The curvature of the energy in N for the spin-1/2 XXZ model on an open ladder of three rungs

The bonds ⟨ij⟩ are 1–2, 1–3, 2–4, 3–4, 3–5, 4–6, 5–6. H = Σ J [SᵢˣSⱼˣ + SᵢʸSⱼʸ + Δ SᵢᶻSⱼᶻ], in the sector whose total Sᶻ is N below its maximum. With E(N) the lowest eigenvalue, is G = E(N + 1) + E(N − 1) − 2E(N) positive?
  (a) N = 3; J = 4; Δ = 1
  (b) N = 3; J = 4; Δ = 0

Bounds are rounded outwards (lower ones down, upper ones up). Percentages come from the rounded numbers as printed.

(a) Take N = 2. Turn sites 1, 4 and 5 by π about z, which reverses the sign of the transverse terms (Marshall). No off-diagonal element is positive, so by Perron–Frobenius some ground state is nonnegative and has every symmetry. Up to the site permutations (1 5)(2 6) and (1 2)(3 4)(5 6), the amplitudes (with their weights) are ψ₁ on ↓↓↑↑↑↑ (2), ψ₂ on ↓↑↓↑↑↑ (4), ψ₃ on ↓↑↑↓↑↑ (4), ψ₄ on ↓↑↑↑↓↑ (2), ψ₅ on ↓↑↑↑↑↓ (2), ψ₆ on ↑↑↓↓↑↑ (1). The weight w counts the configurations that share an amplitude. H is symmetric for the squared norm Σ wψ², and ⟨H⟩ = Σ wψ(Hψ)/Σ wψ². On the amplitudes, H acts as
  (Hψ)₁ = 3ψ₁ − 4ψ₃
  (Hψ)₂ = ψ₂ − 4ψ₃ − 2ψ₄
  (Hψ)₃ = −2ψ₁ − 4ψ₂ − 3ψ₃ − 2ψ₅ − 2ψ₆
  (Hψ)₄ = −4ψ₂ − ψ₄ − 4ψ₅
  (Hψ)₅ = −4ψ₃ − 4ψ₄ − ψ₅
  (Hψ)₆ = −8ψ₃ − ψ₆
For any positive ψ, the lowest level is a weighted average of the entry-by-entry ratios Hψ/ψ, as the overlap of ψ with that nonnegative ground state shows. So the least ratio is a lower bound (Barta), while ⟨H⟩ is an upper bound. ψ = (13, 20, 39, 25, 31, 38) gives Hψ = (−117, −186, −361, −229, −287, −350), with ratios of about −9, −9.3, −9.26, −9.16, −9.26, −9.21. The least gives E(2) ≥ −93/10 = −9.3, and ⟨H⟩ = (−3042 − 14880 − 56316 − 11450 − 17794 − 13300)/(338 + 1600 + 6084 + 1250 + 1922 + 1444) ≤ −9.2405.

Take N = 3. The amplitudes (with their weights) are ψ₁ on ↓↓↓↑↑↑ (4), ψ₂ on ↓↓↑↑↓↑ (4), ψ₃ on ↓↑↓↓↑↑ (4), ψ₄ on ↓↑↓↑↓↑ (2), ψ₅ on ↓↑↓↑↑↓ (4), ψ₆ on ↓↑↑↓↓↑ (2). Now
  (Hψ)₁ = −ψ₁ − 2ψ₂ − 2ψ₃
  (Hψ)₂ = −2ψ₁ − 3ψ₂ − 2ψ₅ − 2ψ₆
  (Hψ)₃ = −2ψ₁ − 3ψ₃ − 2ψ₅ − 2ψ₆
  (Hψ)₄ = ψ₄ − 4ψ₅ − 2ψ₆
  (Hψ)₅ = −2ψ₂ − 2ψ₃ − 2ψ₄ − 5ψ₅ − 2ψ₆
  (Hψ)₆ = −4ψ₂ − 4ψ₃ − 2ψ₄ − 4ψ₅ − 7ψ₆
ψ = (5, 13, 13, 12, 20, 37) gives Hψ = (−57, −163, −163, −142, −250, −467), with ratios of about −11.4, −12.54, −12.54, −11.83, −12.5, −12.62. The least gives E(3) ≥ −467/37 ≥ −12.6217, and ⟨H⟩ = (−1140 − 8476 − 8476 − 3408 − 20000 − 34558)/(100 + 676 + 676 + 288 + 1600 + 2738) ≤ −12.5136.

Take N = 4. The amplitudes (with their weights) are ψ₁ on ↓↓↓↓↑↑ (2), ψ₂ on ↓↓↓↑↓↑ (4), ψ₃ on ↓↓↓↑↑↓ (4), ψ₄ on ↓↓↑↑↓↓ (1), ψ₅ on ↓↑↓↓↓↑ (2), ψ₆ on ↓↑↓↓↑↓ (2). Now
  (Hψ)₁ = 3ψ₁ − 4ψ₃
  (Hψ)₂ = ψ₂ − 4ψ₃ − 2ψ₅
  (Hψ)₃ = −2ψ₁ − 4ψ₂ − 3ψ₃ − 2ψ₄ − 2ψ₆
  (Hψ)₄ = −8ψ₃ − ψ₄
  (Hψ)₅ = −4ψ₂ − ψ₅ − 4ψ₆
  (Hψ)₆ = −4ψ₃ − 4ψ₅ − ψ₆
ψ = (13, 20, 39, 38, 25, 31) gives Hψ = (−117, −186, −361, −350, −229, −287), with ratios of about −9, −9.3, −9.26, −9.21, −9.16, −9.26. The least gives E(4) ≥ −93/10 = −9.3, and ⟨H⟩ = (−3042 − 14880 − 56316 − 13300 − 11450 − 17794)/(338 + 1600 + 6084 + 1444 + 1250 + 1922) ≤ −9.2405.

Hence G ≥ −9.3 − 9.3 − 2·(−12.5136) = 6.4272 and G ≤ −9.2405 − 9.2405 − 2·(−12.6217) = 6.7624, a range of 5.1% of the uncertified numerical value 6.554. So G > 0, and at any chemical potential μ strictly between −3.2136 and 3.2136, E − μN is lower at N = 3 than at 2 or 4.

(b) Take N = 2. Up to the site permutations (1 5)(2 6) and (1 2)(3 4)(5 6), the amplitudes (with their weights) are ψ₁ on ↓↓↑↑↑↑ (2), ψ₂ on ↓↑↓↑↑↑ (4), ψ₃ on ↓↑↑↓↑↑ (4), ψ₄ on ↓↑↑↑↓↑ (2), ψ₅ on ↓↑↑↑↑↓ (2), ψ₆ on ↑↑↓↓↑↑ (1). Now
  (Hψ)₁ = −4ψ₃
  (Hψ)₂ = −4ψ₃ − 2ψ₄
  (Hψ)₃ = −2ψ₁ − 4ψ₂ − 2ψ₅ − 2ψ₆
  (Hψ)₄ = −4ψ₂ − 4ψ₅
  (Hψ)₅ = −4ψ₃ − 4ψ₄
  (Hψ)₆ = −8ψ₃
ψ = (17, 24, 33, 28, 31, 34) gives Hψ = (−132, −188, −260, −220, −244, −264), with ratios of about −7.76, −7.83, −7.88, −7.86, −7.87, −7.76. The least gives E(2) ≥ −260/33 ≥ −7.8788, and ⟨H⟩ = (−4488 − 18048 − 34320 − 12320 − 15128 − 8976)/(578 + 2304 + 4356 + 1568 + 1922 + 1156) ≤ −7.8492.

Take N = 3. The amplitudes (with their weights) are ψ₁ on ↓↓↓↑↑↑ (4), ψ₂ on ↓↓↑↑↓↑ (4), ψ₃ on ↓↑↓↓↑↑ (4), ψ₄ on ↓↑↓↑↓↑ (2), ψ₅ on ↓↑↓↑↑↓ (4), ψ₆ on ↓↑↑↓↓↑ (2). Now
  (Hψ)₁ = −2ψ₁ − 2ψ₂ − 2ψ₃
  (Hψ)₂ = −2ψ₁ − 2ψ₂ − 2ψ₅ − 2ψ₆
  (Hψ)₃ = −2ψ₁ − 2ψ₃ − 2ψ₅ − 2ψ₆
  (Hψ)₄ = −4ψ₅ − 2ψ₆
  (Hψ)₅ = −2ψ₂ − 2ψ₃ − 2ψ₄ − 2ψ₅ − 2ψ₆
  (Hψ)₆ = −4ψ₂ − 4ψ₃ − 2ψ₄ − 4ψ₅
ψ = (8, 14, 14, 13, 18, 23) gives Hψ = (−72, −126, −126, −118, −164, −210), with ratios of about −9, −9, −9, −9.08, −9.11, −9.13. The least gives E(3) ≥ −210/23 ≥ −9.1305, and ⟨H⟩ = (−2304 − 7056 − 7056 − 3068 − 11808 − 9660)/(256 + 784 + 784 + 338 + 1296 + 1058) ≤ −9.0682.

Take N = 4. The amplitudes (with their weights) are ψ₁ on ↓↓↓↓↑↑ (2), ψ₂ on ↓↓↓↑↓↑ (4), ψ₃ on ↓↓↓↑↑↓ (4), ψ₄ on ↓↓↑↑↓↓ (1), ψ₅ on ↓↑↓↓↓↑ (2), ψ₆ on ↓↑↓↓↑↓ (2). Now
  (Hψ)₁ = −4ψ₃
  (Hψ)₂ = −4ψ₃ − 2ψ₅
  (Hψ)₃ = −2ψ₁ − 4ψ₂ − 2ψ₄ − 2ψ₆
  (Hψ)₄ = −8ψ₃
  (Hψ)₅ = −4ψ₂ − 4ψ₆
  (Hψ)₆ = −4ψ₃ − 4ψ₅
ψ = (17, 24, 33, 34, 28, 31) gives Hψ = (−132, −188, −260, −264, −220, −244), with ratios of about −7.76, −7.83, −7.88, −7.76, −7.86, −7.87. The least gives E(4) ≥ −260/33 ≥ −7.8788, and ⟨H⟩ = (−4488 − 18048 − 34320 − 8976 − 12320 − 15128)/(578 + 2304 + 4356 + 1156 + 1568 + 1922) ≤ −7.8492.

Hence G ≥ −7.8788 − 7.8788 − 2·(−9.0682) = 2.3788 and G ≤ −7.8492 − 7.8492 − 2·(−9.1305) = 2.5626, a range of 7.5% of the numerical value 2.438. So G > 0, and at any chemical potential μ strictly between −1.1894 and 1.1894, E − μN is lower at N = 3 than at 2 or 4.